A lower bound worked in full for singlet dichlorocarbene (CCl₂) with Cl1–C–Cl2 at 150°, (4e, 3o)

The model geometry, chosen for the singlet, is C2v, with these bond lengths in Å: each C–Cl 1.72. Angle: Cl1–C–Cl2 109°. From there the angle Cl1–C–Cl2 is set to 150°. H is the Coulomb Hamiltonian of 4 electrons in the 3 natural orbitals of a ¹A₁ CASSCF/cc-pVDZ solution, with 18 inner orbitals (9 a₁, 1 a₂, 1 b₁, 7 b₂) kept full.

Orbitals (C2v labels; main atomic weights):
1 (a₂): nonbonding π; Cl 3p 100%
2 (b₁): π(C–Cl); Cl 3p 83%, C 2p 17%
3 (b₁): π*(C–Cl); C 2p 69%, Cl 3p 14%, non-valence 16%

With E_pq = Σ_σ a†_pσ a_qσ, and leaving out the constant energy of the nuclei and inner orbitals, H = Σ h_pq E_pq + ½ Σ (pq|rs)(E_pq E_rs − δ_qr E_ps). The integrals below, rounded to whole millihartrees (mEh), define this finite model, whose lower bounds say nothing about the continuum. Those not related to them by permutation symmetry are zero.
h₁₁ = −1346, h₂₂ = −1384, h₃₃ = −1031, h₂₃ = −15
(11|11) = 344, (22|22) = 332, (33|33) = 393, (11|22) = 333, (11|33) = 307, (22|33) = 327
(12|12) = 161, (13|13) = 50, (23|23) = 61
(11|23) = 36, (12|13) = 77, (22|23) = 13, (23|33) = −38

Enclose its lowest singlet energy E by a trial state and a certificate short enough to check.

Energy bounds are rounded outwards (lower ones down, upper ones up), and floors on eigenvalues are rounded down. Gaps come from the printed energies.

The determinant Φ with occupations |220⟩ has E₀ = 2h₁₁ + 2h₂₂ + (11|11) + (22|22) + 4(11|22) − 2(12|12) = −3774. These orthogonal functions have its spin:
E₃₂²Φ/2, with coupling to Φ (23|23) = 61, lies −2h₂₂ + 2h₃₃ − (22|22) + (33|33) − 4(11|22) + 4(11|33) + 2(12|12) − 2(13|13) = 885 above it
E₃₁²Φ/2, with coupling to Φ (13|13) = 50, lies −2h₁₁ + 2h₃₃ − (11|11) + (33|33) − 4(11|22) + 4(22|33) + 2(12|12) − 2(23|23) = 855 above it
On Φ and these, H − E₀ has the lower triangle [0; 61, 885; 50, 161, 855]. The coefficients 1, −0.06, −0.05 give E ≤ −3774 − 6.0305/1.0061 ≤ −3779.99. Full CI, which is numerically exact, gives E ≤ −3780.002, so the correlation energy E₀ − E is 6.002 mEh.

On 4 electrons, H is a sum over pairs of K = (h + h′)/3 + v, where h and h′ act on the pair's two electrons and v is their repulsion. A singlet has on average 3 singlet and 3 triplet pairs. Each costs at least K's lowest eigenvalue for its spin (the D condition). The normalized pair 11 has 2×(−1346)/3 + 344 = −553.3, and 12 has (−1346 − 1384)/3 + 333 ± 161. Here are K's blocks, as rounded lower triangles, each with a floor on its eigenvalues that was proved by exact elimination.
Singlet 11, 22, 23, 33: [−553.3; 161.0, −590.7; 108.9, 11.3, −417.0; 50.0, 61.0, −60.8, −294.3] ≥ −747.5
Singlet 12, 13: [−416.0; 108.0, −435.3] ≥ −534.1
Triplet 12, 13: [−738.0; −46.0, −535.3] ≥ −748.0
Triplet 23: −539.0
So E ≥ −3×747.5 − 3×748.0 = −4486.5, a gap of 11771% of the correlation energy.

Holes give the Q condition. The full shell has the Fock elements F₁₁ = −1346 + 344 + 2×333 − 161 + 2×307 − 50 = 67, F₂₂ = −1384 + 332 + 2×333 − 161 + 2×327 − 61 = 46, F₃₃ = −1031 + 393 + 2×307 − 50 + 2×327 − 61 = 519 and F₂₃ = −45, and the energy tr(h + F) = −3129. Its 2 holes have −F for h and the same repulsion, and form one singlet pair.
Singlet 11, 22, 23, 33: [210.00; 161.00, 240.00; 108.89, 82.02, −177.00; 50.00, 61.00, 9.90, −645.00] ≥ −651.01
Singlet 12, 13: [381.00; 158.00, −229.00] ≥ −267.50
So E ≥ −3129 − 651.01 = −3780.01, which is exact but for rounding, since any state of one pair is allowed.